Three electrons in a triple well, in one dimension

Three electrons (ħ = m = 1) move in the continuum on the whole line, in the potential v(x) = −5 exp(−(x + 3)²/0.5625) − 5 exp(−x²/0.5625) − 4 exp(−(x − 3)²/0.5625). They have the softened Coulomb repulsion w(r) = 0.5/√(r² + 0.0625). E is the lowest doublet, and E′ the lowest quartet.

Bounds, including those on v and orbital energies, are rounded outwards (lower ones down, upper ones up). Gaps come from the printed numbers.

Cutting the line at ±7 with Neumann conditions can only lower E, and v ≥ −0.001 outside. With one, two or three electrons out there, their repulsion dropped and the rest bounded as below, the energy is at least −6.283 − 0.001 = −6.284, −3.240 − 2 × 0.001 = −3.242 or −3 × 0.001 = −0.003. So a lower bound for |x| < 7 holds on the whole line, up to −6.284.

Inside the cuts, orbitals 1 to 4 have energies of at least −3.240, −3.216, −2.450, −0.683. Dropping w gives E ≥ −2 × 3.240 − 3.216 = −9.696.

A preliminary trial state gives E ≤ −8.47. Bazley's inequality w ≥ P[P(w + c)⁻¹P]⁻¹P − c holds for any projection P and shift c > 0. If P keeps the orbital products with energy under the cutoff −8.47 + 3c, all others stay at or above −8.47, and a finite matrix gives the bound. Projected singly, the pairs in the orbitals (1,1,2), even or odd under exchange, would trade means for harmonic means:
pair | number | ⟨w⟩ | 1/⟨1/(w + 0.5)⟩ − 0.5
(1,1) even | 1 | 0.655 | 0.423
(1,2) odd | 1.5 | 0.658 − 0.485 ≈ 0.173 | 0.171
(1,2) even | 0.5 | 0.658 + 0.485 ≈ 1.143 | 0.977
First order is about −9.696 + 0.655 + 1.5 × 0.173 + 0.5 × 1.143 ≈ −8.210. The cutoff −6.97 keeps twelve doublets and gives −8.482. The best trial state's main configurations in the first eight orbitals have these uncertified weights.
orbitals | energy | in that matrix's lowest state | in the best trial state
(1,2,3) | −3.240 − 3.216 − 2.450 = −8.906 | 0.6460 | 0.6217
(1,1,3) | −2 × 3.240 − 2.450 = −8.930 | 0.1625 | 0.1913
(2,2,3) | −2 × 3.216 − 2.450 = −8.882 | 0.1428 | 0.1694
(1,1,2) | −2 × 3.240 − 3.216 = −9.696 | 0.0300 | 0.0096
(1,2,2) | −3.240 − 2 × 3.216 = −9.672 | 0.0184 | 0.0073
all others | – | 0.0003 | 0.0007

Rayleigh–Ritz with walls at ±7 gives upper bounds, and gaps are relative to w's effect, 1.22.
c | cutoff | Neumann states | lower | upper | gap | time
0.5 | −6.97 | 12 | −8.4816 | −8.4745 | 0.58% | 40 ms
1 | −5.47 | 52 | −8.4773 | −8.4753 | 0.16% | 50 ms
2 | −2.47 | 200 | −8.47615 | −8.47571 | 0.036% | 90 ms
3 | 0.53 | 534 | −8.47598 | −8.47575 | 0.019% | 0.23 s
So −8.47598 ≤ E ≤ −8.47575. Removing electrons in turn (the least spin is lowest, by Lieb–Mattis) leaves two electrons in [−6.28259, −6.28258], costing 2.19316 to 2.19340, then one electron in [−3.23989, −3.23988], costing 3.04269 to 3.04271.

The same method encloses the other state.
state | bound without w (inside the cuts) | main orbitals and weight | lower | upper | minus E
lowest quartet | −8.906 | (1,2,3), over 99% | −8.472703 | −8.472689 | [0.003047, 0.003291]

Other repulsions give:
w | E | E′ − E
0.05/√(r² + 0.0625) | [−9.54688, −9.54650] | [0.68548, 0.68587]
0.125/√(r² + 0.0625) | [−9.3272, −9.3251] | [0.52893, 0.53105]
0.25/√(r² + 0.0625) | [−8.9669, −8.9599] | [0.27170, 0.27872]
0.75/√(r² + 0.0625) | [−8.25902, −8.25896] | [0.00117, 0.00126]